The spinless Salpeter equation for a particle of mass 1 in a Woods–Saxon well

In the continuum in three dimensions (ħ = c = 1), H = √(p² + 1) + V(r), with V = −1.2/(1 + e^(r − 3)). Bound the lowest level E for ℓ = 0, 1 and 2. Gaps are relative to the binding energy below 1.

Bounds are rounded outwards (lower ones down, upper ones up). Gaps and other percentages come from the printed numbers.

Two local substitutes for the root give lower bounds. One is Herbst's inequality, which in the sector ℓ is |p| ≥ C/r with C = 2Γ(ℓ/2 + 1)²/Γ(ℓ/2 + ½)². It's applied after √(p² + 1) ≥ s|p| + √(1 − s²) for any s in [0, 1]. The other uses that the square root is operator monotone: for any φ(r), 1 + p² ≥ M = 1 + φ′ + (2ℓ + 2)φ/r − φ², so H ≥ V + √M if M ≥ 0. From above, the root lies below each tangent (1 + p² + μ²)/(2μ), which gives a Schrödinger operator, and Ritz's method can take it exactly in momentum space. All bounds are proved in interval arithmetic. Brackets show the gap to the best bound on the other side.

For ℓ = 0, where the binding energy is about 0.649 (uncertified):
- With C = 2/π and s = 0.44, V + 0.44C/r ≥ −0.7993, with its minimum at r ≈ 1.3, and the mass adds about 0.8980, so E ≥ 0.098 (39%).
- φ = 10r/(25 + r²) gives M = 1 + 30/(25 + r²) − 120r²/(25 + r²)² and E ≥ 0.332 (3.0%), tightest at r ≈ 1.9.
- φ = 11r/(25 + r²) − 0.17r/(4 + r²) gives M = 1 − 0.51/(4 + r²) + 33/(25 + r²) + 0.3111r²/(4 + r²)² + 3.74r²/((25 + r²)(4 + r²)) − 143r²/(25 + r²)² and E ≥ 0.337 (2.2%), tightest at r ≈ 0 and 2.2.
- The best φ solves a Klein–Gordon problem: a validated node count shows 1 + p² ≥ max(0.3486 − V, 0)², so E ≥ 0.3486 (0.44%).
- The nonrelativistic tangent μ = 1 adds 1 to the level of p²/2 + V, at most −0.61020, so E ≤ 0.3898 (6.3%).
- The tangent μ = 1.24 adds about 1.02323 to the level of p²/2.48 + V, at most −0.65905, so E ≤ 0.3642 (2.4%).
- The radial function e^(−0.79r) has ⟨V⟩ ≈ −0.86245 and ⟨p²⟩ = 0.6241, so Jensen's inequality would put its kinetic term below 1.27441. Its momentum density, ∝ p²/(p² + 0.6241)⁴, gives about 1.24219, so E ≤ 0.3798 (4.8%).
- Polynomials of 4, 6 and 8 terms times e^(−1.5r) give E ≤ 0.351623, 0.351487 and 0.351473 (2.1 s).
So 0.3486 ≤ E ≤ 0.351473, a gap of 0.44%. The last Ritz step gained 0.49% of that.

For ℓ = 1, where the binding energy is about 0.370 (uncertified):
- With C = π/2 and s = 0.62, V + 0.62C/r ≥ −0.3905, with its minimum at r ≈ 2.0, and the mass adds about 0.7846, so E ≥ 0.394 (64%).
- φ = 11.4r/(25 + r²) gives M = 1 + 57/(25 + r²) − 152.76r²/(25 + r²)² and E ≥ 0.611 (5.1%), tightest at r ≈ 2.5 and 6.7.
- φ = 14r/(25 + r²) − 0.278r/√(4 + r²) gives M = 1 − 1.39/√(4 + r²) − 0.077284r²/(4 + r²) + 70/(25 + r²) + 0.278r²/(4 + r²)^(3/2) + 7.784r²/((25 + r²)√(4 + r²)) − 224r²/(25 + r²)² and E ≥ 0.618 (3.2%), tightest at r ≈ 0, 2.4 and 6.2.
- The best φ gives E ≥ 0.6270 (0.74%).
- The nonrelativistic tangent μ = 1 adds 1 to the level of p²/2 + V, at most −0.29781, so E ≤ 0.7022 (20%).
- The tangent μ = 1.37 adds about 1.04996 to the level of p²/2.74 + V, at most −0.40328, so E ≤ 0.6467 (5.3%).
- The radial function r e^(−0.97r) has ⟨V⟩ ≈ −0.71309 and ⟨p²⟩ = 0.9409, so Jensen's inequality would put its kinetic term below 1.39317. Its momentum density, ∝ p⁴/(p² + 0.9409)⁶, gives about 1.36100, so E ≤ 0.6480 (5.7%).
- Polynomials of 4, 6 and 8 terms times r e^(−2r) give E ≤ 0.630299, 0.629822 and 0.629750 (1.7 s).
So 0.6270 ≤ E ≤ 0.629750, a gap of 0.74%. The last Ritz step gained 2.6% of that.

For ℓ = 2, where the binding energy is about 0.123 (uncertified):
- With C = 8/π and s = 0.71, V + 0.71C/r ≥ −0.0239, with its minimum at r ≈ 2.5, and the mass adds about 0.7042, so E ≥ 0.680 (160%).
- φ = 0.595r e^(−0.2r) gives M = 1 + 4.165e^(−0.2r) − 0.119r e^(−0.2r) − 0.354025r²e^(−0.4r) and E ≥ 0.843 (28%), tightest at r ≈ 2.4 and 8.1.
- φ = 0.79r e^(−0.2r) − 0.47r/(2 + r) gives M = 1 + 5.53e^(−0.2r) − 0.158r e^(−0.2r) − 3.29/(2 + r) − 0.6241r²e^(−0.4r) + 0.7426r²e^(−0.2r)/(2 + r) + 0.47r/(2 + r)² − 0.2209r²/(2 + r)² and E ≥ 0.854 (19%), tightest at r ≈ 2.6 and 7.1.
- The best φ gives E ≥ 0.8748 (1.9%).
- The nonrelativistic tangent μ = 1 adds 1 to the level of p²/2 + V, at most −0.03260, so E ≤ 0.9674 (75%).
- The tangent μ = 1.45 adds about 1.06983 to the level of p²/2.9 + V, at most −0.17304, so E ≤ 0.8968 (18%).
- The radial function r² e^(−1.1r) has ⟨V⟩ ≈ −0.57006 and ⟨p²⟩ = 1.21, so Jensen's inequality would put its kinetic term below 1.48661. Its momentum density, ∝ p⁶/(p² + 1.21)⁸, gives about 1.45562, so E ≤ 0.8856 (8.8%).
- Polynomials of 4, 6 and 8 terms times r² e^(−1.5r) give E ≤ 0.878050, 0.877103 and 0.877079 (1.8 s).
So 0.8748 ≤ E ≤ 0.877079, a gap of 1.9%. The last Ritz step gained 1.1% of that.

The step from ℓ = 0 to ℓ = 1 is therefore between 0.2755 and 0.2812.